Sums of squares for the gap of a qutrit chain with a matrix-product ground state

On an infinite chain with the states |0⟩, |1⟩, |2⟩, Ω has amplitudes ⋯A(s₁)A(s₂)⋯, where
A(0) = [[1,−1], [0,1]]
A(1) = [[1,−1], [−1,−1]]
A(2) = [[1,0], [1,1]]
In H = Σhᵢ, each h projects 2 adjacent sites on the kernel of their density matrix in Ω. Bound the bulk gap Δ.

All bounds are rounded outwards (lower ones down, upper ones up). The percentage width comes from the printed bounds, as does the percentage after “at least”, which is rounded down.

The entries of A(s₁)A(s₂) give the 2-site states that occur in Ω:
(1,1): |00⟩ + 2|01⟩ + |10⟩ + 2|11⟩ + |20⟩ + |21⟩ + |22⟩
(1,2): −2|00⟩ − |02⟩ − 2|10⟩ − |12⟩ − |20⟩ − |21⟩
(2,1): −|01⟩ + |02⟩ − |10⟩ − 2|12⟩ + |20⟩ + 2|22⟩
(2,2): |00⟩ − |01⟩ + |02⟩ + 2|11⟩ − |12⟩ − 2|21⟩ + |22⟩
They span 4 of 9 dimensions. Products of length 2 span all 2×2 matrices and 3 sites have exactly 4 zero-energy states. So on any longer stretch those differ only by their end indices, and Ω is the infinite chain's only one. The range of h is the orthogonal complement, spanned by these orthogonal vectors (squared norms in brackets):
φ₁ = |01⟩ + |10⟩ − |11⟩ − |12⟩ − |21⟩ (5)
φ₂ = |00⟩ − |12⟩ − 2|20⟩ + |21⟩ (7)
φ₃ = |01⟩ + 2|02⟩ − |10⟩ − |22⟩ (7)
φ₄ = 20|00⟩ − |01⟩ − 16|02⟩ − 13|10⟩ − 13|12⟩ + 16|20⟩ − |21⟩ − 20|22⟩ (1652)
φ₅ = 40|00⟩ + 23|01⟩ − 10|02⟩ − 37|10⟩ − 28|11⟩ + 37|12⟩ − 10|20⟩ − 23|21⟩ + 40|22⟩ (7980)

The transfer map E(X) = ΣA(s)XA(s)ᵀ is [[3,−2,−2,2], [0,1,1,0], [0,1,1,0], [2,2,2,3]] on X₁₁,X₁₂,X₂₁,X₂₂. From x(x − 1)(x − 2)(x − 5) = 0 its top eigenvalue is λ = 5, with left eigenvector L = diag(1, 1) and right R = diag(1, 1). The next in modulus is 2, so the correlation length is 1.09.

Upper bound. Superpose, with phases zˣ = e^(ikx), the states in which site x has B in place of A, where B(0) = 3e₁₁ − e₁₂ − e₂₁, B(1) = 4e₁₁, B(2) = e₁₁ − e₁₂ + e₂₁ in matrix units eᵢⱼ. A term of H feels only the copies with B under it, and each φ contributes:
φ | N = ⟨φ|BA + zAB⟩ | tr(N†LNR)/‖φ‖²
φ₁ | −2e₁₁ − 2e₁₂ − 2e₂₁ + 2e₂₂ | 16/5
φ₂ | (−1+2z)e₁₁ + 2ze₁₂ + (−2+z)e₂₁ + (2+z)e₂₂ | 19/7 − (4/7) cos k
φ₃ | (4−z)e₁₁ + e₁₂ + (−4+2z)e₂₁ + e₂₂ | 39/7 − (24/7) cos k
φ₄ | (−66+48z)e₁₁ + (−22+26z)e₁₂ + (−8+4z)e₂₁ + (4−22z)e₂₂ | 300/59 − (1930/413) cos k
φ₅ | (24−90z)e₁₁ + (44−60z)e₁₂ + (−46+30z)e₂₁ + (96−30z)e₂₂ | 6836/1995 − (302/133) cos k
The sum 19.997 − 10.944 cos k, over λ²tr(LR) = 50, is the energy per site: 0.1811 at k = 0. Less their component 1 along Ω, copies 0,1,2,3 sites apart overlap by 2, 21/25, 157/250, 181/625, and the Fourier sum of all overlaps is the squared norm per site, 89/15. So Δ ≤ 0.0306. The single mode Σₓe^(ikx)(Oₓ − ⟨O⟩)Ω with O = |1⟩⟨0| and k = 0 gives 0.295. Optimizing B on 1, 2, 3, 4, 5 sites (8, 24, 72, 216, 648 parameters, 3 s) gives Δ ≤ 0.0282, 0.02677, 0.02662, 0.02661, 0.02661 at k = 0.

Lower bounds. Let εₘ be the least nonzero level of m consecutive terms with open ends. Terms more than 1 apart commute, so their products are ≥ 0, and ‖h‖ ≤ 1. Squaring the block and adding its translates, as Knabe did, then gives Δ ≥ (mεₘ − 1)/(m − 1), which no length below makes positive. More flexibly, a semidefinite program makes Σᵢⱼhᵢhⱼ/(m − |i − j|) − γΣhᵢ/m + Y⊗1 − 1⊗Y ≥ 0 on the block, where Y acts on the excited states of m − 1 terms, within each class of strings that they connect. Over all translates Y cancels and only distant products are missing, so H² ≥ γH and Δ ≥ γ.
m | largest matrix | εₘ ≥ | unknowns in Y | γ | seconds
2 | 27 | 0.0889 | 15 | fails (≈ −0.039) | 0.01
3 | 81 | 0.0607 | 276 | 0.0186 | 0.1
4 | 243 | 0.0481 | 3003 | 0.02606 | 10

What mattered at m = 3. Each version of that inequality is limited by a worst block state (uncertified), whose products at distance 0, 1, … add up to about the best γ, in units of its energy. With Y = 0 it has 25, 50, 25% of its energy on successive terms, whereas Y forces equal shares.
version | products by distance | γ
Y = 0 | 1.000, −1.409, 0.001 | none
no products beyond distance 1 | 1.0000, −0.9960 | 0.00399
full | 1.0000, −0.9850, 0.0036 | 0.0186

So 0.02606 ≤ Δ ≤ 0.02661, a width of 2.1% of the upper bound. The level ε₄ exceeds Δ by at least 80%. A ring of 9 sites has gap 0.0266 (uncertified).